Energy bounds for the spin-½ Heisenberg chain with bonds from the substitution A → AB, B → BABA

An infinite chain has spins Sₙ of length ½ (ħ = 1). A bond of type A adds 0.75 Sₙ·Sₙ₊₁ to H, and one of type B adds Sₙ·Sₙ₊₁. The letters are those of the infinite word that A → AB, B → BABA generates. Bound the ground-state energy per site, e.

Bounds are rounded outwards (lower ones down, upper ones up). Gaps come from the printed bounds.

The word begins ABBABABABAABBABAABBABAAB. The letter counts transform by [[1, 2], [1, 2]], with leading eigenvalue 3, so A and B have frequencies 1/2 and 1/2. Counting longer words in the substituted ones gives theirs likewise. Share each term equally among the windows of three spins that hold it. H is the sum of the windows' operators, so e is at least the mean of their lowest levels.

bonds | frequency | operator | lowest level
AA | 1/8 | 0.375 S₁·S₂ + 0.375 S₂·S₃ | −0.375
AB | 3/8 | 0.375 S₁·S₂ + 0.5 S₂·S₃ | −(7 + 2√13)/32 ≈ −0.4441
BA | 3/8 | 0.5 S₁·S₂ + 0.375 S₂·S₃ | −(7 + 2√13)/32 ≈ −0.4441
BB | 1/8 | 0.5 S₁·S₂ + 0.5 S₂·S₃ | −0.5

So e ≥ −0.4425.

On five spins equal shares give −0.4267. Shares may depend on the word, if they still add up along the chain. These optimized and rounded ones do better:

bonds | frequency | operator | lowest level
AABA | 1/24 | 0.1 S₁·S₂ + 0.2 S₂·S₃ + 0.3 S₃·S₄ + 0.15 S₄·S₅ | −0.3528
AABB | 1/12 | 0.1 S₁·S₂ + 0.2 S₂·S₃ + 0.25 S₃·S₄ + 0.15 S₄·S₅ | −0.3278
ABAA | 1/8 | 0.2 S₁·S₂ + 0.4 S₂·S₃ + 0.3 S₃·S₄ + 0.15 S₄·S₅ | −0.4922
ABAB | 1/8 | 0.2 S₁·S₂ + 0.45 S₂·S₃ + 0.25 S₃·S₄ + 0.15 S₄·S₅ | −0.5030
ABBA | 1/8 | 0.2 S₁·S₂ + 0.4 S₂·S₃ + 0.45 S₃·S₄ + 0.15 S₄·S₅ | −0.5673
BAAB | 1/8 | 0.15 S₁·S₂ + 0.2 S₂·S₃ + 0.2 S₃·S₄ + 0.15 S₄·S₅ | −0.3301
BABA | 5/24 | 0.1 S₁·S₂ + 0.15 S₂·S₃ + 0.3 S₃·S₄ + 0.15 S₄·S₅ | −0.3361
BABB | 1/24 | 0.1 S₁·S₂ + 0.15 S₂·S₃ + 0.25 S₃·S₄ + 0.15 S₄·S₅ | −0.3074
BBAB | 1/8 | 0.2 S₁·S₂ + 0.3 S₂·S₃ + 0.25 S₃·S₄ + 0.15 S₄·S₅ | −0.4221

So e ≥ −0.4142.

From above, cut the chain into blocks in symmetrized ground states, so that cut bonds average to zero. For example, open blocks have ground energies −0.563 for A, −0.750 for B, −1.385 for AAB, −1.286 for ABA, −1.448 for ABB and −1.563 for BAB. Optimized cuts give e ≤ −0.343 for blocks of up to 2 spins, −0.366 for 4, −0.379 for 6, −0.383 for 8, −0.385 for 10, −0.387 for 12 and −0.388 for 14. With up to six, the main blocks are ABBAB (42% of the spins), ABABB (25%) and BABAB (25%). After 6 substitutions A and B become blocks of 486 and 972 spins that tile the chain with the frequencies of A and B. On them, matrix-product states of bond dimension 16 have energies of at most −191.83 and −383.69, so the mean energy over the mean length gives e ≤ −0.3947.

In the optimized lower bounds below, each window may pass to the next any operator on their common spins, which can beat the shares printed above. A gap is the distance to −0.3947, as a fraction of |e| ≈ 0.3947.

spins | words | equal shares | gap | optimized | gap | time
3 | 4 | −0.4425 | 12% | −0.4425 | 12% | 0.06 s
4 | 6 | −0.474 | 20% | −0.441 | 12% | 0.1 s
5 | 9 | −0.4267 | 8.1% | −0.413 | 4.6% | 0.4 s
6 | 12 | −0.440 | 11% | −0.412 | 4.4% | 0.7 s
7 | 15 | −0.419 | 6.2% | −0.4036 | 2.3% | 2 s
8 | 18 | −0.426 | 7.9% | −0.4035 | 2.2% | 9 s

Hence −0.4035 ≤ e ≤ −0.3947. The lower bound comes from the optimized windows of eight spins in this table, by a separate certificate that is not printed.